Ground-state positivity for a compass model in a field on a square with a triangular roof

Each site has a spin ½ with Pauli matrices X, Y, Z, and a string is a product of these. Without a trial state, bound ⟨O⟩ from below in every ground state, for
  (a) H = Z₁Z₂ + Y₁Y₄ + 4X₁X₅ + Y₂Y₃ + 4X₂X₅ + 2X₃X₄ − X₁ − X₂ − X₃ − X₄ − X₅
    O = −X₁X₅
  (b) H = −3Y₁Y₂ + Z₁Z₄ − 3X₁X₅ + Z₂Z₃ − 3X₂X₅ − 3X₃X₄ − Y₁ − Y₂ − Y₃ − Y₄ − 2Y₅
    O = X₂X₅

Lower bounds are rounded down. Percentages come from the rounded numbers as printed.

(a) No operator A can lower a ground state's energy E₀, so ⟨A†[H, A]⟩ = ⟨A†(H − E₀)A⟩ ≥ 0. Write Re for the Hermitian part. Squares have nonnegative means in any state. Take
  A₁ = 8Y₁ − 8iZ₁X₅ − iZ₁ + Y₁X₅
    [H, A₁] = −16iX₁Z₂ − 2iX₁Z₂X₅ + 16X₁Y₄X₅ + 2X₁Y₄ + 62iZ₁X₅ − 62Y₁ + 8Y₁X₅ − 8iZ₁
    Re(A₁†[H, A₁]) = −976 − 976X₁X₅ + 4X₅ + 4X₁ − 130Z₁Z₂ − 130Y₁Y₄ − 32Z₁Z₂X₅ − 32Y₁Y₄X₅
  A₂ = 4 + 8Z₁Z₂ + 8Y₁Y₄ + X₅ + 8iY₁Z₂X₅ − 7iZ₁Y₄X₅
    A₂†A₂ = 258 + 64Z₁Z₂ + 64Y₁Y₄ + 8X₅ + 16Z₁Z₂X₅ + 240X₁X₅ + 16Y₁Y₄X₅
Let W = Re(A₁†[H, A₁]) + 2A₂†A₂, and compare it with O term by term:
operator | coefficient in W | in 496·O
X₁X₅ | −976 + 2·240 = −496 | −496
X₅ | 4 + 2·8 = 20 | 0
X₁ | 4 | 0
Z₁Z₂ | −130 + 2·64 = −2 | 0
Y₁Y₄ | −130 + 2·64 = −2 | 0
Z₁Z₂X₅ | −32 + 2·16 = 0 | 0
Y₁Y₄X₅ | −32 + 2·16 = 0 | 0
1 | −976 + 2·258 = −460 | 0
So 496·O = W + 460 − 20X₅ − 4X₁ + 2Z₁Z₂ + 2Y₁Y₄. As ⟨W⟩ ≥ 0 and no string's mean exceeds 1 in size, ⟨O⟩ ≥ (460 − 20 − 4 − 2 − 2)/496 = 27/31 ≥ 0.8709.

Numerically (uncertified) the mean is 0.984, of which the bound proves 89%.

(b) A commutator with H has mean 0 in any eigenstate. Take
  A₁ = 2Y₂ + iZ₂X₅
    [H, A₁] = 6Y₁X₂X₅ − 4iX₂Z₃ − 12iZ₂X₅ − 6Y₂ + 2X₂X₅ − 4Z₂Z₅
    Re(A₁†[H, A₁]) = −24 + 6Y₁Y₂ − 8Z₂Z₃ + 30X₂X₅ + 2Y₂ + 4Y₅
  A₂ = 2Z₂ − iY₂X₅ + iX₂
    [H, A₂] = −12iY₁X₂ − 6Y₁Z₂ − 2X₂Z₃X₅ − 2Y₂Z₃ + 12iY₂X₅ − 8Z₂ − 4iX₂ + 4Y₂Z₅
    Re(A₂†[H, A₂]) = −32 + 30Y₁Y₂ − 24Y₁ − 4Z₂Z₃ + 32X₂X₅ + 6Y₁X₂X₅ + 16Y₂ + 4Y₅ + 4Z₂Z₅
  A₃ = 9X₂X₅ − 3Y₁Y₂ + 2Z₂Z₃ − 6iY₁Z₂X₅ − 6iY₂Z₃X₅ − 2iZ₂X₅
    A₃†A₃ = 170 − 108Y₁Y₂ + 108Z₂Z₃ − 36Y₂ − 60X₂X₅ − 12Y₁X₂X₅ + 24Y₁
  i[H, Z₂X₅]/2 = 3Y₁X₂X₅ − 3Y₂ + X₂X₅ − 2Z₂Z₅, whose mean is 0
Let W = 13Re(A₁†[H, A₁]) + Re(A₂†[H, A₂]) + A₃†A₃ + 2(i[H, Z₂X₅]/2):
operator | in W | in 364·O
X₂X₅ | 13·30 + 32 − 60 + 2 = 364 | 364
Y₁Y₂ | 13·6 + 30 − 108 = 0 | 0
Z₂Z₃ | 13·(−8) − 4 + 108 = 0 | 0
Y₂ | 13·2 + 16 − 36 + 2·(−3) = 0 | 0
Y₅ | 13·4 + 4 = 56 | 0
Y₁ | −24 + 24 = 0 | 0
Y₁X₂X₅ | 6 − 12 + 2·3 = 0 | 0
Z₂Z₅ | 4 + 2·(−2) = 0 | 0
1 | 13·(−24) − 32 + 170 = −174 | 0
So 364·O = W + 174 − 56Y₅. Thus ⟨O⟩ ≥ (174 − 56)/364 = 59/182 ≥ 0.3241.

Numerically the mean is 0.588, of which the bound proves 55%.